Adding strictly correlated electrons to 7 sites of a triangular lattice

A finite lattice model has any number of electrons, at most one per site. Along two unit vectors at 60°, the sites are A (2,0), B (0,2), C (1,2), D (7,0), E (8,0), F (6,1), G (7,1):

    A         D E
             F G
  B C

The gate-screened pair energy 120(1/r − 1/√(r² + 16)) is rounded to w = 91, 42, 33, 6, 5, 5, 4, 3, 3, 3, 2 at squared distances r² = 1, 3, 4, 21, 25, 28, 31, 36, 39, 43, 52. For 0 ≤ x ≤ 0.9 the mean occupations are ρ = A 0.5, B 0.5, C 0.8, D 0.1 + x, E x, F 0.8, G 0.5. A plan is a mixture of configurations (lists of occupied sites) with these means, and V(x) is the least mean repulsion of any plan.

The pair energies are
   B  C D  E  F  G
A 33 42 5  3  6  4
B    91 3  2  4  3
C       5  3  6  4
D         91 91 91
E            42 91
F               91

Lower bounds. For a potential u on the sites, let c be the least of repulsion minus summed u over the 128 configurations. Averaging over a plan gives V(x) ≥ c + Σ u_i ρ_i(x), a line of slope u_D + u_E. Each u below is optimal at the stated x, and a configuration that attains c is in brackets.
1. At x = 0, u = (51, 98, 109, 99, 47, 102, 98) has c = 142 − 350 = −208 (ABDF) and Σuρ = 302.2 + 146x, so V ≥ 94.2 + 146x.
2. At x = 0.9, u = (57, 101, 115, 280, 227, 233, 278) has c = 280 − 898 = −618 (ABDEF) and Σuρ = 524.4 + 507x, so V ≥ −93.6 + 507x.
3. Lines 1 and 2 cross at x ≈ 0.52, where u = (55, 101, 113, 190, 138, 192, 189) has c = 280 − 676 = −396 (ABDEF) and Σuρ = 435.5 + 328x, so V ≥ 39.5 + 328x.
4. Lines 1 and 3 cross at x ≈ 0.30, where u = (52, 98, 110, 187, 135, 189, 186) has c = 142 − 526 = −384 (ABDF) and Σuρ = 425.9 + 322x, so V ≥ 41.9 + 322x.
5. Lines 2 and 3 cross at x ≈ 0.74, where u = (55, 100, 113, 239, 188, 192, 238) has c = 280 − 774 = −494 (ABDEF) and Σuρ = 464.4 + 427x, so V ≥ −29.6 + 427x.
6. Lines 1 and 4 cross at x ≈ 0.30, where u = (52, 98, 110, 101, 49, 103, 100) has c = 142 − 354 = −212 (ABDF) and Σuρ = 305.5 + 150x, so V ≥ 93.5 + 150x.
7. Lines 3 and 5 cross at x ≈ 0.70, where u = (55, 100, 113, 191, 140, 192, 190) has c = 280 − 678 = −398 (ABDEF) and Σuρ = 435.6 + 331x, so V ≥ 37.6 + 331x.
8. Lines 1 and 6 cross at x ≈ 0.18, where u = (52, 98, 110, 100, 48, 103, 99) has c = 142 − 353 = −211 (ABDF) and Σuρ = 304.9 + 148x, so V ≥ 93.9 + 148x.
9. Lines 3 and 7 cross at x ≈ 0.63, where u = (54, 100, 112, 190, 139, 191, 189) has c = 280 − 674 = −394 (ABDEF) and Σuρ = 432.9 + 329x, so V ≥ 38.9 + 329x.

Upper bounds. At both ends, and wherever the highest line changes, a plan attains it:
x = 0: 0.2 ACG + 0.2 BCF + 0.2 CFG + 0.1 ABF + 0.1 ABFG + 0.1 ACF + 0.1 BCDF costs 0.2·50 + 0.2·101 + 0.2·101 + 0.1·43 + 0.1·141 + 0.1·54 + 0.1·200 = 94.2.
Lines 1 and 8, x = 0.3/2 = 0.15: 0.2 ACG + 0.2 CFG + 0.15 BCDF + 0.15 BCEF + 0.1 ABDF + 0.1 ABFG + 0.1 ACF costs 0.2·50 + 0.2·101 + 0.15·200 + 0.15·148 + 0.1·142 + 0.1·141 + 0.1·54 = 116.1.
Lines 8 and 6, x = 0.4/2 = 0.2: 0.2 ABDF + 0.2 ACG + 0.2 BCEF + 0.2 CFG + 0.1 ACFG + 0.1 BCDF costs 0.2·142 + 0.2·50 + 0.2·148 + 0.2·101 + 0.1·153 + 0.1·200 = 123.5.
Lines 6 and 4, x = 51.6/172 = 0.3: 0.3 BCEF + 0.2 ABDF + 0.2 ACDG + 0.2 CFG + 0.1 ACFG costs 0.3·148 + 0.2·142 + 0.2·151 + 0.2·101 + 0.1·153 = 138.5.
Lines 4 and 3, x = 2.4/6 = 0.4: 0.3 BCEF + 0.2 ACDG + 0.2 CDFG + 0.1 ABDF + 0.1 ABEF + 0.1 ACFG costs 0.3·148 + 0.2·151 + 0.2·288 + 0.1·142 + 0.1·90 + 0.1·153 = 170.7.
Lines 3 and 9, x = 0.6: 0.2 ABDEF + 0.2 ACDG + 0.2 CDFG + 0.1 ACEF + 0.1 BCDEF + 0.1 BCEF + 0.1 BCEFG costs 0.2·280 + 0.2·151 + 0.2·288 + 0.1·102 + 0.1·338 + 0.1·148 + 0.1·337 = 236.3.
Lines 9 and 7, x = 1.3/2 = 0.65: 0.2 ABDEF + 0.2 ACDG + 0.15 BCDEF + 0.15 BCEFG + 0.15 CDFG + 0.1 ACEF + 0.05 CDEF costs 0.2·280 + 0.2·151 + 0.15·338 + 0.15·337 + 0.15·288 + 0.1·102 + 0.05·238 = 252.75.
Lines 7 and 5, x = 67.2/96 = 0.7: 0.2 ABDEF + 0.2 ACDG + 0.2 BCDEF + 0.1 ACEFG + 0.1 BCEFG + 0.1 CDEF + 0.1 CDFG costs 0.2·280 + 0.2·151 + 0.2·338 + 0.1·292 + 0.1·337 + 0.1·238 + 0.1·288 = 269.3.
Lines 5 and 2, x = 64/80 = 0.8: 0.3 BCDEF + 0.2 ABDEF + 0.2 ACDEG + 0.2 CDFG + 0.1 ACEFG costs 0.3·338 + 0.2·280 + 0.2·339 + 0.2·288 + 0.1·292 = 312.
x = 0.9: 0.2 ABDEF + 0.2 ACDEG + 0.2 BCDEF + 0.2 CDEFG + 0.1 ACDEF + 0.1 BCDFG costs 0.2·280 + 0.2·339 + 0.2·338 + 0.2·515 + 0.1·294 + 0.1·389 = 362.7.
Mixing neighbouring plans attains it in between, so V is exact throughout. Its greatest sag below its end-to-end chord is 45.2, and relative to that the largest gap was 88% with 2 lines, 10% with 3 or 4, 1.1% with 5, 0.43% with 6, 0.11% with 7 and 0.074% with 8.

At a kink two potentials are optimal, so their difference stops a combination of counts n from fluctuating:
x | slope | in every optimal plan
0.15 | 146 → 148 | n(ACDEFG) = 3
0.2 | 148 → 150 | n(DEG) = 1
0.3 | 150 → 322 | n(DEFG) = 2
0.4 | 322 → 328 | n(ABCDEFG) = 4
0.6 | 328 → 329 | n(E) − n(ABCF) = −2
0.65 | 329 → 331 | n(ACDEFG) = 4
0.7 | 331 → 427 | n(DEG) = 2
0.8 | 427 → 507 | 41n(DF) + 40n(G) + 39n(E) + 2n(AC) + n(B) = 124, and also n(ACDF) = 3
For any bias b between 150 and 322, V(x) − bx is least at x = 0.3. Of the slope's overall rise of 361, the kink where the total number is sharp carries 6 at x = 0.4 (four electrons).